Ternary alloy on the triangular bilayer: how to share the energy among clusters

The infinite triangular bilayer consists of the integer points (x, y, z) with z = 0 or 1, with metric R² = x² + xy + y² + z². Each site holds an atom X, Y or Z. An X or Y has the energy −μ, and a pair of them has V, labelled by its symmetry class and species. Z has no energy.

class | R² | example | pairs per site
1 | 1 | (0,0,0) to (1,0,0), Δz = 0 | 3
1′ | 1 | (0,0,0) to (0,0,1), Δz = ±1 | 1/2

Bound the ground-state energy per site, E₀, for (V₁_XX, V₁_YY, V₁_XY, V₁′_XX, V₁′_YY, V₁′_XY, μ_X, μ_Y) = (4, 2, 1, −3, −2, −3, 2, 5), (3, 2, 1, 2, 1, 2, 6, 8) and (5, 4, −1, −3, 3, 5, 7, 12).

With θ and P the fractions of sites and of ordered pairs that hold those species, the energy per site is E = 3V₁_XX P₁_XX + 3V₁_YY P₁_YY + 6V₁_XY P₁_XY + (1/2)V₁′_XX P₁′_XX + (1/2)V₁′_YY P₁′_YY + V₁′_XY P₁′_XY − μ_X θ_X − μ_Y θ_Y. If a cluster's energy ε averages to E over its symmetry images, then E₀ ≥ min ε. Equal shares divide each coefficient by the number of such terms in the cluster. Optimized shares, from a linear program, move weight between terms that are congruent under the lattice's symmetries. Consistent marginals also allow differences of congruent products that are not in H, which average to zero too. Every bound is checked exactly on all states. The clusters need not be nested, and a site's letter also stands for its value.

sites | cluster | terms in θ_X, θ_Y, P₁_XX, P₁_YY, P₁_XY, P₁′_XX, P₁′_YY, P₁′_XY | states up to symmetry
4 | a (0,0,0), b (1,0,0), c (0,0,1), d (1,0,1) | 4, 4, 2, 2, 4, 2, 2, 4 | 27
6 | a (0,0,0), b (1,0,0), c (0,1,0), d (0,0,1), e (1,0,1), f (0,1,1) | 6, 6, 6, 6, 12, 3, 3, 6 | 92
8 | a (0,0,0), b (1,0,0), c (0,1,0), d (1,1,0), e (0,0,1), f (1,0,1), g (0,1,1), k (1,1,1) | 8, 8, 10, 10, 20, 4, 4, 8 | 1053

The 4-site cluster can be checked by hand. The table below lists its states up to symmetry, with their sums of the terms in θ_X, θ_Y, P₁_XX, P₁_YY, P₁_XY, P₁′_XX, P₁′_YY, P₁′_XY, and their energies.
For (4, 2, 1, −3, −2, −3, 2, 5), equal shares for (θ_X, θ_Y, P₁_XX, P₁_YY, P₁_XY, P₁′_XX, P₁′_YY, P₁′_XY) are (−1/2, −5/4, 6, 3, 3/2, −3/4, −1/2, −3/4), which gives ε₁ ≥ −3.
For (3, 2, 1, 2, 1, 2, 6, 8), equal shares are (−3/2, −2, 9/2, 3, 3/2, 1/2, 1/4, 1/2), which gives ε₂ ≥ −4.
For (5, 4, −1, −3, 3, 5, 7, 12), equal shares are (−7/4, −3, 15/2, 6, −3/2, −3/4, 3/4, 5/4), which gives ε₃ ≥ −25/2.

abcd | sums of its terms | 4ε₁ | 4ε₂ | 4ε₃
ZZZZ | 0, 0, 0, 0, 0, 0, 0, 0 | 0 | 0 | 0
ZZZX | 1, 0, 0, 0, 0, 0, 0, 0 | −2 | −6 | −7
ZZZY | 0, 1, 0, 0, 0, 0, 0, 0 | −5 | −8 | −12
ZZXX | 2, 0, 1, 0, 0, 0, 0, 0 | 20 | 6 | 16
ZZXY | 1, 1, 0, 0, 1, 0, 0, 0 | −1 | −8 | −25
ZZYY | 0, 2, 0, 1, 0, 0, 0, 0 | 2 | −4 | 0
ZXZX | 2, 0, 0, 0, 0, 1, 0, 0 | −7 | −10 | −17
ZXZY | 1, 1, 0, 0, 0, 0, 0, 1 | −10 | −12 | −14
ZXXZ | 2, 0, 0, 0, 0, 0, 0, 0 | −4 | −12 | −14
ZXXX | 3, 0, 1, 0, 0, 1, 0, 0 | 15 | 2 | 6
ZXXY | 2, 1, 0, 0, 1, 0, 0, 1 | −6 | −12 | −27
ZXYZ | 1, 1, 0, 0, 0, 0, 0, 0 | −7 | −14 | −19
ZXYX | 2, 1, 0, 0, 1, 1, 0, 0 | −6 | −12 | −35
ZXYY | 1, 2, 0, 1, 0, 0, 0, 1 | −3 | −8 | −2
ZYZY | 0, 2, 0, 0, 0, 0, 1, 0 | −12 | −15 | −21
ZYXX | 2, 1, 1, 0, 0, 0, 0, 1 | 12 | 0 | 9
ZYXY | 1, 2, 0, 0, 1, 0, 1, 0 | −8 | −15 | −34
ZYYZ | 0, 2, 0, 0, 0, 0, 0, 0 | −10 | −16 | −24
ZYYX | 1, 2, 0, 0, 1, 0, 0, 1 | −9 | −14 | −32
ZYYY | 0, 3, 0, 1, 0, 0, 1, 0 | −5 | −11 | −9
XXXX | 4, 0, 2, 0, 0, 2, 0, 0 | 34 | 16 | 26
XXXY | 3, 1, 1, 0, 1, 1, 0, 1 | 13 | 2 | −7
XXYY | 2, 2, 1, 1, 0, 0, 0, 2 | 16 | 6 | 26
XYXY | 2, 2, 0, 0, 2, 1, 1, 0 | −7 | −13 | −50
XYYX | 2, 2, 0, 0, 2, 0, 0, 2 | −8 | −12 | −40
XYYY | 1, 3, 0, 1, 1, 0, 1, 1 | −4 | −9 | −17
YYYY | 0, 4, 0, 2, 0, 0, 2, 0 | 0 | −6 | 6

For (4, 2, 1, −3, −2, −3, 2, 5), take species Y at (0,0,0), (0,1,1); species X at (0,1,0), (0,0,1); otherwise species Z, with periods (1,1,0), (−1,2,0) (6-site cell). Its moments (θ_X, θ_Y, P₁_XX, P₁_YY, P₁_XY, P₁′_XX, P₁′_YY, P₁′_XY) are (1/3, 1/3, 0, 0, 1/6, 0, 0, 1/3), so E₀ ≤ −7/3. The table gives a lowest state of each cluster under equal shares, and its lower bounds. Gaps, in brackets, are relative to the ordering energy (a uniformly random configuration’s energy minus this one’s), −5/18 + 7/3 = 37/18. Consistent marginals gain nothing over optimized shares on these clusters. An entry “same” repeats the bound to its left.

sites | lowest state | equal | optimized
4 | ZYZY | −3 (32%) | same
6 | ZXYZYX | −7/3 | same
8 | YZZYYZZY | −3 (32%) | −7/3

So E₀ = −7/3. On 8 sites equal shares pick YZZYYZZY, which, averaged over the cluster's symmetries, gives ⟨bʸ⟩ = 0 but ⟨aʸ⟩ = 1 (aˣ is 1 if a holds X, and otherwise 0), although these are congruent.

For (3, 2, 1, 2, 1, 2, 6, 8), take species Y at (0,0,0), (0,0,1); species X at (0,1,0), (1,0,1); otherwise species Z, with periods (1,1,0), (−1,2,0) (6-site cell). Its moments are (1/3, 1/3, 0, 0, 1/6, 0, 1/3, 0), so E₀ ≤ −7/2. Gaps, in brackets, are relative to the ordering energy, −35/18 + 7/2 = 14/9. Consistent marginals gain nothing over optimized shares on these clusters.

sites | lowest state | equal | optimized
4 | ZYYZ | −4 (32%) | same
6 | ZXYXZY | −7/2 | same
8 | YZXYYXZY | −81/20 (35%) | −7/2

So E₀ = −7/2.

For (5, 4, −1, −3, 3, 5, 7, 12), take species Y at (0,0,0), (1,0,1); species X at (0,1,0), (0,1,1); otherwise species Z, with periods (1,1,0), (−1,2,0) (6-site cell). Its moments are (1/3, 1/3, 0, 0, 1/6, 1/3, 0, 0), so E₀ ≤ −47/6. Gaps, in brackets, are relative to the ordering energy, −31/9 + 47/6 = 79/18. Consistent marginals gain nothing over optimized shares on these clusters.

sites | lowest state | equal | optimized
4 | XYXY | −25/2 (106%) | same
6 | ZXYYXZ | −47/6 | same
8 | XYYXXYYX | −19/2 (38%) | −47/6

So E₀ = −47/6. On 8 sites equal shares pick XYYXXYYX, which gives ⟨bʸcʸ⟩ = 1 but ⟨aʸbʸ⟩ = 0.

The linear programs for the two largest clusters took 0.05 s on 6 sites and 0.5 s on 8 sites.